The vorticity at which a superconducting disc nucleates in a non-uniform field

The linearized Ginzburg–Landau operator H = (−i∇ − A)² − 16r² acts on the continuum disc r < 1, with ∂ψ/∂r = −2ψ at r = 1. The field is B = 14 + 4r², so A_φ = 7r + r³. Which angular factor e^(imφ) has the lowest level E, and what is E?

Bounds are rounded outwards (lower ones down, upper ones up). Gaps come from the printed numbers.

The enclosed flux is Φ = 7r² + r⁴ quanta, and sector m has the potential (m − Φ)²/r² − 16r². Since 0 ≤ Φ ≤ 8, any m < 0 or m > 8 has a higher potential everywhere than the nearer of those two, and can't be lowest. Put x = r² and write the radial function as r^|m| f(x). For f > 0 obeying the boundary conditions, a sector's lowest level lies within the range of Hf/f (Barta). When its numerator and denominator are expanded in x^j(1 − x)^(n − j), with n the larger degree, Hf/f is a weighted mean of the ratios of their coefficients. Numerical solutions suggest separating the sectors at 3.67.

m = 4: Hf = −4x f″ − 20f′ − (56 − 25x − 14x² − x³)f, with f′(1) = −3f(1).
  f = 378 − 1127x + 1596x² − 1400x³ + 830x⁴ − 334x⁵ + 84x⁶ − 10x⁷, f′ = −1127 + 3192x − 4200x² + 3320x³ − 1670x⁴ + 504x⁵ − 70x⁶,
  Hf/f = (1372 − 4046x + 5341x² − 3340x³ − 143x⁴ + 1290x⁵ + 246x⁶ − 1186x⁷ + 592x⁸ − 56x⁹ − 10x¹⁰)/(378 − 1127x + 1596x² − 1400x³ + 830x⁴ − 334x⁵ + 84x⁶ − 10x⁷).
The ratios are 1372/378 ≈ 3.63, 9674/2653 ≈ 3.65, 30667/8463 ≈ 3.62, 58372/16156 ≈ 3.61, 74281/20430 ≈ 3.64, 65336/17876 ≈ 3.65, 39845/10962 ≈ 3.63, 16810/4654 ≈ 3.61, 4757/1310 ≈ 3.63, 800/221 ≈ 3.62, 60/17 ≈ 3.53, all below 3.67.

m = 0: Hf = −4x f″ − 4f′ + (33x + 14x² + x³)f, with f′(1) = −f(1).
  f = 5 − 7x + 3x², f′ = −7 + 6x,
  Hf/f = (28 + 117x − 161x² + 6x³ + 35x⁴ + 3x⁵)/(5 − 7x + 3x²).
The ratios are 28/5 ≈ 5.60, 257/18 ≈ 14.28, 587/25 ≈ 23.48, 505/17 ≈ 29.71, 172/6 ≈ 28.67, 28/1 ≈ 28.00, all above 3.67.

m = 1: Hf = −4x f″ − 8f′ − (14 − 31x − 14x² − x³)f, with f′(1) = −(3/2)f(1).
  f = 23 − 53x + 50x² − 22x³ + 4x⁴, f′ = −53 + 100x − 66x² + 16x³,
  Hf/f = (102 + 255x − 965x² + 819x³ − 91x⁴ − 134x⁵ + 34x⁶ + 4x⁷)/(23 − 53x + 50x² − 22x³ + 4x⁴).
The ratios are 102/23 ≈ 4.43, 969/108 ≈ 8.97, 2707/215 ≈ 12.59, 3389/238 ≈ 14.24, 2205/161 ≈ 13.70, 824/68 ≈ 12.12, 188/17 ≈ 11.06, 24/2 ≈ 12.00, all above 3.67.

m = 2: Hf = −4x f″ − 12f′ − (28 − 29x − 14x² − x³)f, with f′(1) = −2f(1).
  f = 16 − 43x + 49x² − 27x³ + 6x⁴, f′ = −43 + 98x − 81x² + 24x³,
  Hf/f = (68 + 100x − 775x² + 1015x³ − 308x⁴ − 155x⁵ + 57x⁶ + 6x⁷)/(16 − 43x + 49x² − 27x³ + 6x⁴).
The ratios are 68/16 ≈ 4.25, 576/69 ≈ 8.35, 1253/127 ≈ 9.87, 1020/133 ≈ 7.67, 382/88 ≈ 4.34, 189/37 ≈ 5.11, 84/9 ≈ 9.33, 8/1 ≈ 8.00, all above 3.67.

m = 3: Hf = −4x f″ − 16f′ − (42 − 27x − 14x² − x³)f, with f′(1) = −(5/2)f(1).
  f = 36 − 103x + 136x² − 102x³ + 43x⁴ − 8x⁵, f′ = −103 + 272x − 306x² + 172x³ − 40x⁴,
  Hf/f = (136 − 142x − 645x² + 1734x³ − 1479x⁴ + 205x⁵ + 284x⁶ − 69x⁷ − 8x⁸)/(36 − 103x + 136x² − 102x³ + 43x⁴ − 8x⁵).
The ratios are 136/36 ≈ 3.78, 946/185 ≈ 5.11, 2169/423 ≈ 5.13, 2498/567 ≈ 4.41, 2066/488 ≈ 4.23, 1375/275 ≈ 5.00, 516/99 ≈ 5.21, 92/21 ≈ 4.38, 16/2 ≈ 8.00, all above 3.67.

m = 5: Hf = −4x f″ − 24f′ − (70 − 23x − 14x² − x³)f, with f′(1) = −(7/2)f(1).
  f = 767 − 2355x + 3410x² − 3052x³ + 1844x⁴ − 757x⁵ + 195x⁶ − 24x⁷, f′ = −2355 + 6820x − 9156x² + 7376x³ − 3785x⁴ + 1170x⁵ − 168x⁶,
  Hf/f = (2830 − 8469x + 10865x² − 5669x³ − 2491x⁴ + 4604x⁵ − 233x⁶ − 2589x⁷ + 1421x⁸ − 141x⁹ − 24x¹⁰)/(767 − 2355x + 3410x² − 3052x³ + 1844x⁴ − 757x⁵ + 195x⁶ − 24x⁷).
The ratios are 2830/767 ≈ 3.6897, 19831/5315 ≈ 3.7311, 61994/16730 ≈ 3.7056, 115967/31488 ≈ 3.6829, 144950/39210 ≈ 3.6968, 125115/33729 ≈ 3.7094, 74763/20290 ≈ 3.6847, 30928/8426 ≈ 3.6705, 8568/2311 ≈ 3.7075, 1392/378 ≈ 3.6825, 104/28 ≈ 3.7143, all above 3.67.

m = 6: Hf = −4x f″ − 28f′ − (84 − 21x − 14x² − x³)f, with f′(1) = −4f(1).
  f = 34 − 107x + 154x² − 129x³ + 65x⁴ − 18x⁵ + 2x⁶, f′ = −107 + 308x − 387x² + 260x³ − 90x⁴ + 12x⁵,
  Hf/f = (140 − 154x − 775x² + 2206x³ − 2160x⁴ + 649x⁵ + 235x⁶ − 145x⁷ + 10x⁸ + 2x⁹)/(34 − 107x + 154x² − 129x³ + 65x⁴ − 18x⁵ + 2x⁶).
The ratios are 140/34 ≈ 4.12, 1106/199 ≈ 5.56, 3033/522 ≈ 5.81, 4229/809 ≈ 5.23, 3817/817 ≈ 4.67, 2674/556 ≈ 4.81, 1362/254 ≈ 5.36, 397/75 ≈ 5.29, 60/13 ≈ 4.62, 8/1 ≈ 8.00, all above 3.67.

m = 7: Hf = −4x f″ − 32f′ − (98 − 19x − 14x² − x³)f, with f′(1) = −(9/2)f(1).
  f = 88 − 283x + 402x² − 314x³ + 133x⁴ − 24x⁵, f′ = −283 + 804x − 942x² + 532x³ − 120x⁴,
  Hf/f = (432 + 462x − 5861x² + 11128x³ − 7895x⁴ + 885x⁵ + 1092x⁶ − 203x⁷ − 24x⁸)/(88 − 283x + 402x² − 314x³ + 133x⁴ − 24x⁵).
The ratios are 432/88 ≈ 4.91, 3918/421 ≈ 9.31, 9469/885 ≈ 10.70, 9856/1083 ≈ 9.10, 6240/848 ≈ 7.36, 3727/431 ≈ 8.65, 1540/137 ≈ 11.24, 220/25 ≈ 8.80, 16/2 ≈ 8.00, all above 3.67.

m = 8: Hf = −4x f″ − 36f′ − (112 − 17x − 14x² − x³)f, with f′(1) = −5f(1).
  f = 57 − 190x + 277x² − 220x³ + 94x⁴ − 17x⁵, f′ = −190 + 554x − 660x² + 376x³ − 85x⁴,
  Hf/f = (456 + 89x − 4416x² + 8698x³ − 6160x⁴ + 699x⁵ + 807x⁶ − 144x⁷ − 17x⁸)/(57 − 190x + 277x² − 220x³ + 94x⁴ − 17x⁵).
The ratios are 456/57 ≈ 8.00, 3737/266 ≈ 14.05, 8975/543 ≈ 16.53, 9607/644 ≈ 14.92, 6125/489 ≈ 12.53, 3370/241 ≈ 13.98, 1321/74 ≈ 17.85, 192/13 ≈ 14.77, 12/1 ≈ 12.00, all above 3.67.

So the ground state has m = 4. Polynomials fitted to flatten Hf/f about the numerical energies, checked exactly, for it and for m = 5, which lies about 0.0735 higher:
degree | E ≥ | E ≤ | m = 5 level ≥ | ≤ | E's gap/splitting | seconds
3 | −9 | 10 | −12 | 12 | 260 | 0.01
4 | 1.5 | 5.3 | 1.0 | 5.9 | 52 | 0.02
6 | 3.600 | 3.642 | 3.665 | 3.724 | 0.57 | 0.02
8 | 3.621396 | 3.621436 | 3.694929 | 3.694948 | 5.4e-4 | 0.03
11 | 3.621415675 | 3.621415724 | 3.694938526 | 3.694938599 | 6.7e-7 | 0.05

The candidate sectors' lowest levels are about 12.105 (m = 0), 9.843 (m = 1), 7.260 (m = 2), 4.961 (m = 3), 3.6214 (m = 4), 3.6949 (m = 5), 5.443 (m = 6), 9.013 (m = 7) and 14.493 (m = 8).

The lowest sector as B is scaled:
factor | m | lower | upper
0.3 | 1 | −2.9291 | −2.9290
0.55 | 2 | −0.9039 | −0.9038
0.85 | 4 | 2.0903 | 2.0904
1 | 4 | 3.6214 | 3.6215
1.1 | 5 | 4.4941 | 4.4942